The low levels of Li₂He₂H₄¹³⁺ as a piece of the diamond lattice

Nuclei 1–8, of charges 3, 1, 1, 2, 2, 1, 1, 3, are fixed at (0,1,2), (1,0,3), (1,2,1), (2,1,0), (3,0,1), (4,1,2), (4,3,0) and (5,2,1), in units of 0.8/√3. An electron in ℝ³, at distances r₁, …, r₈ from them, has H = −½Δ − 3/r₁ − 1/r₂ − 1/r₃ − 2/r₄ − 2/r₅ − 1/r₆ − 1/r₇ − 3/r₈ in atomic units. Which levels lie below −7.80125, and in what order?

Bounds are rounded outwards (lower ones down, upper ones up). Gaps come from the printed bounds.

The point group C₂ makes the sites within {1,8}, {2,7}, {3,6} and {4,5} equivalent. Its 2 symmetry sectors are named here by a function that belongs to each, about the centroid, (s) being the invariant one. The second level of (s) is called 2(s). One s orbital on each of the 8 sites spans 4×(s) and 4×(x), and the 24 p orbitals span 12×(s) and 12×(x).

The table gives the distances Rᵢⱼ and, from their unrounded values, the potential of the other charges Zⱼ and ⟨H⟩ (rounded up) in each nucleus's own 1s orbital.
site | to 1 | to 2 | to 3 | to 4 | to 5 | to 6 | to 7 | to 8 | Σ Zⱼ/Rᵢⱼ | 1s energy
1 | 0 | 0.8 | 0.8 | 1.31 | 1.53 | 1.85 | 2.26 | 2.4 | 7.57 | −11.9
2 | 0.8 | 0 | 1.31 | 1.53 | 1.31 | 1.53 | 2.4 | 2.26 | 9.75 | −8.20
3 | 0.8 | 1.31 | 0 | 0.8 | 1.31 | 1.53 | 1.53 | 1.85 | 11.5 | −9.04
4 | 1.31 | 1.53 | 0.8 | 0 | 0.8 | 1.31 | 1.31 | 1.53 | 10.2 | −11.6

By Birman–Schwinger, the levels below −(3.95)²/2 are as many as the eigenvalues above 3.95 of Σ ZᵢPᵢₙ/n, where Zᵢ is site i's charge and Pᵢₙ projects on its shell n of Sturmians (hydrogen orbitals with exponent 3.95) in the inner product of −½Δ + 7.80125. Past shell N, replacing 1/n by 0 can only lower that count, and by 1/(N+1) only raise it. The larger count is finite once 14/(N+1) < 3.95, from N = 3 on. Interval arithmetic gives these numbers of levels in each sector, and of states in all:
N | (s) | (x) | states | time
2 | ≥1 | ≥0 | ≥1 | 4 ms
3 | 1–13 | 1–10 | 2–23 | 10 ms
4 | 2–6 | 2–5 | 4–11 | 20 ms
6 | 3–4 | 2–3 | 5–7 | 0.1 s
8 | 4 | 3 | 7 | 0.7 s
So exactly 7 states, not counting spin, lie below −7.80125.

Moving the exponent from 3.95 until a count changes encloses each level E.
level | N=4 (0.2 s) | N=6 (0.4 s) | N=8 (2.2 s) | functions | last gap/(−E)
1(s) | [−14.7, −11.6] | [−13.52, −13.01] | [−13.37, −13.17] | 816 | 2%
2(s) | [−13.1, −8.5] | [−12.1, −10.3] | [−11.75, −11.12] | 816 | 6%
3(s) | [−9.86, −7.26] | [−9.25, −8.59] | [−9.14, −8.93] | 816 | 2%
4(s) | [−9.12, −5.60] | [−8.32, −7.56] | [−8.22, −8.05] | 816 | 2%
1(x) | [−14.6, −9.5] | [−13.0, −11.3] | [−12.59, −12.00] | 816 | 5%
2(x) | [−11.0, −8.1] | [−10.26, −9.73] | [−10.16, −10.00] | 816 | 2%
3(x) | [−9.72, −5.36] | [−8.75, −7.42] | [−8.47, −8.02] | 816 | 6%
Of 12 pairs of levels in different sectors, these columns order 3, 9 and 11. N = 8 proves 1(s) < 1(x) < 2(s) < 2(x) < 3(s) < (3(x), 4(s), overlapping).

The counts are also what Lehmann's method needs. If (H−λ)(H+7.80125) is negative on the span of m independent trial functions of a sector, the top m of its counted levels lie above λ. With Ritz's upper bounds, even-tempered s, p, d and f Gaussians of that symmetry give
1(s) in [−13.28643, −13.28632], 2(s) in [−11.511091, −11.511000], 3(s) in [−9.06911, −9.06814] and 4(s) in [−8.1799, −8.1785] (608 functions, 35 s);
1(x) in [−12.361321, −12.361222], 2(x) in [−10.10552, −10.10540] and 3(x) in [−8.3042, −8.3028] (608 functions, 35 s).
Taking the better of each pair of bounds, 1(s) < 1(x) < 2(s) < 2(x) < 3(s) < 3(x) < 4(s).

The first excitation, to 1(x), costs between 0.924 and 0.926.

With all lengths times 2, N = 8 gives 1(s) in [−9.52, −7.37], 1(x) in [−9.52, −7.04], 2(s) in [−7.64, −6.92], 2(x) in [−6.97, −6.35], 3(s) in [−6.11, −5.64], 3(x) in [−6.05, −5.45] and 4(s) in [−5.51, −5.04]. These enclosures don't show that any pair changes order.